Spectral gap of a quantum graph with twelve vertices and 13 wires

The wires are AB, AC, AI, CD, CE, DE, DF, EH, FG, FJ, GH, GK, HL of length 1. The Hamiltonian is −d²/dx², with ψ continuous and outgoing slopes that add up to zero at each vertex, so λ₁ = 0. Bound the gap λ₂. Which wire's length matters most?

Bounds are rounded outwards (lower ones down, upper ones up). Percentages and ratios come from the printed bounds.

Cutting AB, AC, AI, FJ, GK or HL disconnects the graph, so rearrangement compares it only with an interval of the same length 13 (Nicaise): λ₂ ≥ π²/169 ≥ 0.0584.

From above, take ψ linear on each wire, with A = 10, B = 11, C = 3, D = −1, E = −1, F = −4, G = −6, H = −4, I = 11, J = −5, K = −6, L = −5.

wire | ℓ | ∫ψ′² | ∫ψ | ∫ψ²
AB | 1 | 1 | 21/2 | 331/3
AC | 1 | 49 | 13/2 | 139/3
AI | 1 | 1 | 21/2 | 331/3
CD | 1 | 16 | 1 | 7/3
CE | 1 | 16 | 1 | 7/3
DE | 1 | 0 | −1 | 1
DF | 1 | 9 | −5/2 | 7
EH | 1 | 9 | −5/2 | 7
FG | 1 | 4 | −5 | 76/3
FJ | 1 | 1 | −9/2 | 61/3
GH | 1 | 4 | −5 | 76/3
GK | 1 | 0 | −6 | 36
HL | 1 | 1 | −9/2 | 61/3
all | 13 | 111 | −3/2 | 414

With its mean removed, λ₂ ≤ 111/(414 − (−3/2)²/13) = 1924/7173 ≤ 0.2683.

On all such functions, ∫ψ′² − 0.24∫ψ² has the diagonal (2.76, 0.92, 2.76, 2.76, 2.76, 2.76, 2.76, 2.76, 0.92, 0.92, 0.92, 0.92) and the off-diagonals −1.04 for ℓ = 1. Of its pivots 2.76, 0.528, 2.08, 2.24, 1.15, 1.82, 2.17, 0.663, −1.77, 0.436, 0.286, 0.260, one is negative, so these functions' gap exceeds 0.24. The rest of a general ψ vanishes at the vertices, adds its energy without a cross term, and costs at least π². By Cauchy–Schwarz, 1/λ₂ ≤ 1/0.24 + 1/π², so λ₂ ≥ 0.2343. Dividing the wires into equal elements, the same two arguments give:

length | nodes | lower | upper | width/upper | time
1 | 12 | 0.2545 | 0.2614 | 2.6% | 2 ms
1/2 | 25 | 0.2555 | 0.2572 | 0.66% | 2 ms
1/4 | 51 | 0.25574 | 0.25616 | 0.16% | 3 ms
1/8 | 103 | 0.25579 | 0.25591 | 0.047% | 8 ms

On a wire of length ℓ, a solution of energy k² is fixed by its end values, which allows an exact count. The number of levels below k² is Σ⌊kℓ/π⌋ plus the number of negative Gaussian pivots of the vertex matrix with diagonal Σ cot kℓ and off-diagonals −1/sin kℓ.

Here every kℓ is below π, so only the pivots count.

k | pivots, A to L | count
0.50578 | 5.42, 1.02, 4.02, 4.36, 2.12, 3.41, 4.17, 0.730, −8.13, 0.770, 0.405, 0.00014 | 1
0.50579 | 5.42, 1.02, 4.02, 4.36, 2.12, 3.41, 4.17, 0.729, −8.14, 0.770, 0.405, −0.00023 | 2

The count alone gives 0.255813 ≤ λ₂ ≤ 0.255824, and its lower bound is 4.4 times the first one.

Shortening a wire cannot lower λ₂. Here each in turn loses a length of 1/2.

wire | trial ψ at its vertices | new λ₂ ≥ | new λ₂ ≤ | change of midpoint
AC | 10, 3 | 0.32984 | 0.32985 | +29%
CD | 3, −1 | 0.27891 | 0.27892 | +9.0%
CE | 3, −1 | 0.27891 | 0.27892 | +9.0%
DF | −1, −4 | 0.27467 | 0.27468 | +7.4%
EH | −1, −4 | 0.27467 | 0.27468 | +7.4%
FG | −4, −6 | 0.26645 | 0.26646 | +4.2%
GH | −6, −4 | 0.26645 | 0.26646 | +4.2%
AB | 10, 11 | 0.29569 | 0.29570 | +16%
AI | 10, 11 | 0.29569 | 0.29570 | +16%
FJ | −4, −5 | 0.26190 | 0.26191 | +2.4%
HL | −4, −5 | 0.26190 | 0.26191 | +2.4%
DE | −1, −1 | 0.25591 | 0.25592 | +0.04%
GK | −6, −6 | 0.26738 | 0.26739 | +4.5%

Among these, the largest rise is 29%, for AC.